10 + 4 unequal charges on the sphere S² with the Gaussian core exp(−3r²)

14 classical particles lie on the unit sphere in ℝ³: 10 of kind A with charge q = 1 and 4 of kind B with charge q = 3. A pair at chord distance r has the energy qq′ times exp(−3r²). Enclose the lowest total energy E₀.

Bounds are rounded outwards (lower ones down, upper ones up). Unless stated otherwise, gaps come from the printed bounds, and shares of the gap are rounded so that they add up.

With t = x·y = 1 − r²/2, two unit charges have f(t) = exp(6t − 6). The zonal polynomials of S² are P₁ = t, P₂ = (3t² − 1)/2, P₃ = (5t³ − 3t)/2, P₄ = (35t⁴ − 30t² + 3)/8, … By the addition theorem, Σ_ij z_i z_j P_k(t_ij) ≥ 0 for any weights z.

First take z = q. Then any h = Σ c_k P_k ≤ f with c₁, c₂, … ≥ 0 gives E₀ ≥ [484c₀ − 46h(1)]/2, as Σq = 22 and Σq² = 46. That is the Delsarte–Yudin problem for M = 242/23 ≈ 10.522 equal particles. If their low multipoles vanished, a particle's partners would have Σ t^j = M⟨t^j⟩ − 1, with the uniform average ⟨t^j⟩, that is −1, 2.5072, −1, 1.1043, −1, … The best h of degree m touches f at the nodes t of their Gauss or Radau rule, with weights w, and proves 23 Σ w f. The table uses the unrounded t and w.
m | t (w) | f(t) | lower bound
1 | −0.105 (9.52) | 0.001320 | 0.28
2 | −1 (2.28), 0.177 (7.24) | 6.144×10⁻⁶, 0.007163 | 1.19
3 | −0.658 (4.31), 0.351 (5.22) | 4.784×10⁻⁵, 0.02040 | 2.45
4 | −1 (0.71), −0.517 (4.1), 0.387 (4.72) | 6.144×10⁻⁶, 0.0001112, 0.02521 | 2.74

A single h touches f at the same t for all pairs, whatever their charges. Instead give pairs of the kinds a and b their own h_ab = c_ab + Σ G_k[a, b] P_k ≤ f. If the matrices G_k are positive semidefinite, each multipole term T_k = ½ Σ_ij q_i q_j G_k[a_i, a_j] P_k(t_ij) is nonnegative, and E is a constant plus Σ_pairs qq′(f − h_ab) + Σ T_k. A certificate of degree 4, checked in interval arithmetic, is
h_AA = 0.056396 + 0.15176 P₁ + 0.16289 P₂ + 0.11825 P₃ + 0.05073 P₄
h_AB = 0.041096 + 0.09828 P₁ + 0.09771 P₂ + 0.05834 P₃ + 0.01781 P₄
h_BB = 0.027736 + 0.06365 P₁ + 0.05862 P₂ + 0.02896 P₃ + 0.00626 P₄
The G_k pass an exact positivity test, with determinants 5.7×10⁻⁷, 1.4×10⁻⁶, 2.1×10⁻⁵, 3.7×10⁻⁷. The constant is qq′c_ab for each pair, less ½q² Σ_k G_k[a, a] for each particle:
E₀ ≥ 45 × 0.056396 + 120 × 0.041096 + 54 × 0.027736 − 5 × 0.48363 − 18 × 0.15749 = 3.714114.

Semidefinite programs give the best certificates. The middle columns are the dual optimum's nearest shell with at least 0.05 partners, as t (partners), and are uncertified.
degree | A around A | A around B | B around B | lower bound | seconds
1 | −0.026 (9) | −0.097 (10) | −0.168 (3) | 0.31 | 0.05
2 | 0.29 (7.28) | 0.188 (6.91) | 0.087 (2.69) | 1.35 | 0.1
4 | 0.605 (4) | 0.402 (4.24) | 0.257 (2.02) | 3.715 | 0.2
5 | 0.632 (3.67) | 0.417 (3.66) | 0.27 (2.33) | 3.903 | 0.2
6 | 0.622 (4.07) | 0.442 (2.56) | 0.296 (2.79) | 3.971 | 0.3
10 | 0.624 (3.94) | 0.443 (2.77) | 0.296 (2.64) | 3.9774 | 0.4
18 | 0.626 (3.91) | 0.443 (2.77) | 0.293 (2.65) | 3.9782 | 0.7

The best of 800 numerical descents (point group C2) has its nearest pairs in these ranges (up to four in a row).
pairs | t (partners) | energy of all such pairs
A around A | 0.68 to 0.56 (3), 0.07 to −0.02 (1.4), −0.13 to −0.21 (1.4), −0.31 (0.4) | 1.69703
A around B | 0.51 to 0.35 (4.5), −0.22 to −0.41 (3.5), −0.68 to −0.71 (1), −0.81 (0.5) | 2.08740
B around B | 0.28 (1), 0.14 (0.5), −0.5 (1), −0.96 (0.5) | 0.29078
So 3.9782 ≤ E₀ ≤ 4.0753. Relative to the upper bound, the gap is 33% with a single h of degree 4, and with matrices 92% at degree 1, 67% at 2, 8.8% at 4, 4.2% at 5, 2.6% at 6, 2.4% at 10 and 2.4% at 18.

From unrounded values, the last gap comes from f − h on AB pairs (26%), f − h on BB pairs (25%), f − h on AA pairs (11%), T₄ (7%) and other terms, each no larger (31% in all). In the degree-18 certificate, the top eigenvectors of G₁, G₂, …, times the charges, weight a B 1.86, 1.69, 1.37, 0.84, 0.07, −0.99 times as much as an A, against the charge ratio 3.